Boundary terms in a cluster bound for the spinless t–V model on the square lattice at n = 1/2

Spinless fermions move on an infinite two-dimensional lattice. The bond vectors, in the lattice basis, are (1,0), (0,1). Each site has four bonds.

  H = Σ_bonds [−t T_ij + V q_i q_j],

with T_ij = c†_i c_j + h.c. and q_i = n_i − ½. Here t = 1 and V = −1. There are n = 1/2 fermions per site, and e is the ground-state energy per site.

Take the cluster 01 02 10 11 12 21, with sites numbered 1 to 6 in that order. Sites are named by position, so 10 is the site at (1,0). Which equalities between the means of equivalent operators raise its lower bound on e most, starting from equal weights?

Bounds are rounded outwards (lower ones down, upper ones up). Gaps and percentages come from the printed numbers.

Averaging a ground state over the lattice's symmetries keeps its energy and gives equivalent terms equal means. So if a cluster operator h has the same total coefficient, for each type of term, as one cell of H, then e = ⟨h⟩, which is at least the lowest level λ of h over all sectors of particle number. Particle–hole symmetry makes a chemical potential unnecessary. A cluster's means refer to the lowest state of h, or to a mixture if there are several. The cluster has the bonds 12 14 25 34 45 46. Equal weights give
  h = −(1/3)(T_12 + T_14 + T_25 + T_34 + T_45 + T_46) − (1/3)(q_1 q_2 + q_1 q_4 + q_2 q_5 + q_3 q_4 + q_4 q_5 + q_4 q_6),
and e ≥ −0.9403. The largest sector has 20 states. Some of the means that should agree are (uncertified)
  T_12 0.601, T_14 0.357, T_34 0.578;
  q_1 q_2 −0.067, q_1 q_4 0.002, q_3 q_4 −0.061.

Upper bounds come from trial states. Uncorrelated sites, filled at random, have energy 0. A Hartree–Fock state with about equal densities on all sites gives e ≤ −0.7284. Separate strips holding 9/10 of the bonds, in matrix-product states of bond dimension 50, give e ≤ −0.6890. A gap is the distance from a lower bound to −0.7284, relative to the energy 0.7284 gained over the uncorrelated sites.

If operators F and G are equivalent in the lattice, a multiple of F − G may be added to h, and the best one forces ⟨F⟩ = ⟨G⟩. Below, operators are averaged over the permutations generated by (1 5)(3 6). For the five types of operator whose means disagree most, among simple ones on up to three orbitals, imposing just the most violated relation gives
  T_12 − T_14, with mean 0.244: e ≥ −0.9120;
  q_3 T_56 − q_1 T_36, with mean 0.165: e ≥ −0.9301;
  q_4 T_13 − q_4 T_36, with mean 0.131: e ≥ −0.9181;
  q_1 q_3 − q_3 q_6, with mean 0.112: e ≥ −0.9312;
  q_1 q_4 − q_1 q_2, with mean 0.069: e ≥ −0.9261.
Each step below makes such trials and keeps the best, reoptimizing all coefficients. An arrow is a translation, and ~ another symmetry.
step | F | G | their sites | ⟨F⟩, ⟨G⟩ before | both after | lower bound | its rise as a share of the starting gap
1 | T_12 | T_14 | 01 02 ~ 01 11 | 0.601, 0.357 | 0.490 | −0.9120 | 13%
2 | q_1 T_56 | q_1 T_36 | 01 12 21 ~ 01 10 21 | 0.023, −0.159 | 0.038 | −0.9022 | 4.6%
3 | q_1 q_2 | q_1 q_4 | 01 02 ~ 01 11 | −0.017, −0.054 | −0.042 | −0.8964 | 2.7%
4 | q_3 T_15 | q_3 T_56 | 10 01 12 ~ 10 12 21 | 0.025, −0.017 | −0.002 | −0.8954 | 0.5%
5 | q_3 T_15 | q_1 T_36 | 10 01 12 ~ 01 10 21 | −0.002, −0.014 | −0.021 | −0.8951 | 0.1%
6 | q_3 q_6 | q_1 q_5 | 10 21 → 01 12 | 0.001, −0.019 | −0.018 | −0.8948 | 0.1%
7 | q_1 q_3 | q_2 q_4 | 01 10 → 02 11 | −0.016, −0.022 | −0.020 | −0.8946 | 0.1%
8 | q_4 T_13 | q_4 T_36 | 11 01 10 ~ 11 10 21 | −0.136, −0.143 | −0.139 | −0.8945 | 0.05%
9 | q_2 T_15 | q_4 T_15 | 02 01 12 ~ 11 01 12 | −0.136, −0.140 | −0.140 | −0.8944 | 0.05%
10 | q_2 T_13 | q_3 T_24 | 02 01 10 ~ 10 02 11 | 0.134, 0.126 | 0.128 | −0.8943 | 0.05%
11 | q_3 q_6 | q_1 q_3 | 10 21 ~ 01 10 | −0.016, −0.020 | −0.019 | −0.8942 | 0.05%
12 | q_1 q_2 | q_3 q_4 | 01 02 → 10 11 | −0.040, −0.043 | −0.042 | −0.8940 | 0.1%

Steps 2, 4, 5, 6, 7, 8, 9, 10 and 11 bring in operators that h did not contain. Rounded to three decimals, the final certificate adds to h
  0.402(T_12 − T_14) + 0.046(q_1 T_56 − q_1 T_36) + 0.461(q_1 q_2 − q_1 q_4) − 0.04(q_3 T_15 − q_3 T_56) + 0.114(q_3 T_15 − q_1 T_36) + 0.003(q_3 q_6 − q_1 q_5) + 0.1(q_1 q_3 − q_2 q_4) + 0.079(q_4 T_13 − q_4 T_36) + 0.116(q_2 T_15 − q_4 T_15) + 0.048(q_2 T_13 − q_3 T_24) + 0.071(q_3 q_6 − q_1 q_3) + 0.096(q_1 q_2 − q_3 q_4).
With 0, 1, 2, … fermions the lowest levels are about −0.50, −0.894, −0.894, −0.894, −0.894, −0.894, −0.50. The proved minimum gives e ≥ −0.8941. A separate certificate, not shown, has less rounded coefficients, and its own minimum over all particle numbers gives −0.8940.

Optimizing the weights of H's terms imposes 4 relations and gives −0.9070. Whole families add to that:
family | more relations | lower bound | share of that gap closed
+ q_k T_ij | 9 | −0.8941 | 7.2%
+ q_i q_j | 3 | −0.8979 | 5.1%
+ the families on up to two orbitals together | 3 | −0.8979 | 5.1%
+ the families on up to three orbitals together | 12 | −0.8937 | 7.4%
The single families' largest mismatches at the optimized weights are q_1 T_56 −0.004 against q_1 T_36 −0.136; q_1 q_3 0.034 against q_3 q_6 −0.046.
The last row took 0.1 s from a warm start, and the twelve chosen relations reach 99.4% of its gain over their starting point.

The gap 0.1653 of the best bound splits among the terms of H by the difference of their uncertified means:
term | coefficient per site | mean in the bound | in the best trial state | part of the gap
T_ij | −2 | 0.49261 | 0.40527 | 0.1747
q_i q_j | −2 | −0.04578 | −0.04106 | −0.0094

Result: −0.8937 ≤ e ≤ −0.7284, a gap of 23%. The lower bound comes from adding the families on up to three orbitals together, by a separate certificate that is not shown.